Intermediate Hamiltonians for a sum of two powers

In the continuum in three dimensions, H = −∇² + V(r) (ħ = 1, mass ½), with V(r) = r⁴ + 4√r. Bound the lowest level E with ℓ = 0 and with ℓ = 1, by splitting off a solvable harmonic Hamiltonian H₀ and projecting the rest on N functions. Errors, in brackets, are relative to the kinetic energy.

Bounds are rounded outwards (lower ones down, upper ones up). Errors come from the printed numbers.

Write H = H₀ + W with W > 0. By Cauchy–Schwarz, W ≥ Σ|i⟩(B⁻¹)ᵢⱼ⟨j| for any N functions, where Bᵢⱼ = ⟨i|1/W|j⟩. Bazley takes H₀'s lowest eigenstates, so the levels are bounded below by those of an N×N matrix, but capped at the first level of H₀ that is left out. Ritz's upper bound uses ⟨i|W|j⟩ in place of B⁻¹. Integrals and eigenvalues are enclosed in interval arithmetic, and errors are measured from the middle of a validated node count's interval. The tables give that matrix's lowest eigenvalue, the cap, and the resulting bounds.

For ℓ = 0, 7.407904 < E < 7.407905, with a kinetic energy near 2.87, and the next level is between 15.68959 and 15.68960, with a kinetic energy near 8.11. The base potential 2.25r² leaves W = 4√r − 2.25r² + r⁴. H₀'s levels begin 4.5, 10.5 and 16.5, and its first two reduced radial functions are r e^(−3r²/4) and (1 − r²)r e^(−3r²/4). In the first, ⟨1/W⟩ ≈ 0.359885, whose inverse 2.77867 replaces ⟨W⟩ ≈ 3.16499. For N = 2, with normalized functions, B ≈ [[0.3598849, 0.09040751], [0.09040751, 0.2374386]] and B⁻¹ ≈ [[3.07256, −1.16991], [−1.16991, 4.65707]].
N | matrix's lowest | cap | lower | Ritz | lower, next level
1 | 7.279 | 10.5 | 7.27 (4.8%) | 7.67 (9.1%) | 10.50 (64%)
2 | 7.3962 | 16.5 | 7.396 (0.41%) | 7.4108 (0.10%) | 15.33 (4.4%)
3 | 7.3972 | 22.5 | 7.397 (0.38%) | 7.4107 (0.097%) | 15.58 (1.4%)
4 | 7.39828 | 28.5 | 7.3982 (0.34%) | 7.40857 (0.023%) | 15.668 (0.27%)
6 | 7.40187 | 40.5 | 7.4018 (0.21%) | 7.40835 (0.016%) | 15.677 (0.16%)

Lowering the base to 2.25r² − 9 makes W more nearly constant, but lowers the caps. In its lowest state, ⟨1/W⟩ ≈ 0.0833918, whose inverse 11.9916 replaces ⟨W⟩ ≈ 12.1650. For N = 2, with normalized functions, B ≈ [[0.08339177, 0.007801879], [0.007801879, 0.06764005]] and B⁻¹ ≈ [[12.12241, −1.398248], [−1.398248, 14.94542]].
N | matrix's lowest | cap | lower | Ritz | lower, next level
1 | 7.4916 | 1.5 | 1.50 (206%) | 7.67 (9.1%) | 1.5 (175%)
2 | 7.40612 | 7.5 | 7.4061 (0.063%) | 7.4108 (0.10%) | 7.50 (101%)
3 | 7.40612 | 13.5 | 7.4061 (0.063%) | 7.4107 (0.097%) | 13.50 (27%)
4 | 7.406595 | 19.5 | 7.4065 (0.049%) | 7.40857 (0.023%) | 15.6855 (0.050%)
6 | 7.406934 | 31.5 | 7.40693 (0.034%) | 7.40835 (0.016%) | 15.6875 (0.026%)
The cap sets the lower bound on E at N = 1.
The lowered base gives the better lower bound on E at N = 2, 3, 4 and 6.

For ℓ = 1, 11.219927 < E < 11.219928, with a kinetic energy near 5.11, and the next level is between 20.38116 and 20.38117, with a kinetic energy near 11.1. With the base 2.25r², H₀'s levels begin 7.5, 13.5 and 19.5, and its first two reduced radial functions are r²e^(−3r²/4) and (1 − 3r²/5)r²e^(−3r²/4). In the first, ⟨1/W⟩ ≈ 0.2860675, whose inverse 3.49568 replaces ⟨W⟩ ≈ 4.51194. For N = 2, with normalized functions, B ≈ [[0.2860675, 0.1007850], [0.1007850, 0.1937729]] and B⁻¹ ≈ [[4.27996, −2.22609], [−2.22609, 6.31851]].
N | matrix's lowest | cap | lower | Ritz | lower, next level
1 | 10.996 | 13.5 | 10.99 (4.5%) | 12.02 (16%) | 13.5 (62%)
2 | 11.2047 | 19.5 | 11.204 (0.31%) | 11.244 (0.47%) | 19.50 (7.9%)
3 | 11.2054 | 25.5 | 11.205 (0.29%) | 11.2262 (0.12%) | 20.12 (2.4%)
4 | 11.21642 | 31.5 | 11.2164 (0.069%) | 11.2225 (0.050%) | 20.356 (0.23%)
6 | 11.21822 | 43.5 | 11.2182 (0.034%) | 11.22011 (0.0036%) | 20.3724 (0.079%)

Lowering the base to 2.25r² − 9 makes W more nearly constant, but lowers the caps. In its lowest state, ⟨1/W⟩ ≈ 0.0770216, whose inverse 12.9834 replaces ⟨W⟩ ≈ 13.5119. For N = 2, with normalized functions, B ≈ [[0.07702156, 0.01197670], [0.01197670, 0.05975790]] and B⁻¹ ≈ [[13.40102, −2.685837], [−2.685837, 17.27249]].
N | matrix's lowest | cap | lower | Ritz | lower, next level
1 | 11.483 | 4.5 | 4.50 (132%) | 12.02 (16%) | 4.5 (143%)
2 | 11.21757 | 10.5 | 10.50 (14%) | 11.244 (0.47%) | 10.5 (89%)
3 | 11.21738 | 16.5 | 11.2173 (0.051%) | 11.2262 (0.12%) | 16.5 (35%)
4 | 11.21887 | 22.5 | 11.2188 (0.022%) | 11.2225 (0.050%) | 20.3749 (0.056%)
6 | 11.219572 | 34.5 | 11.21957 (0.0070%) | 11.22011 (0.0036%) | 20.3782 (0.027%)
The cap sets the lower bound on E at N = 1 and 2.
The lowered base gives the better lower bound on E at N = 3, 4 and 6.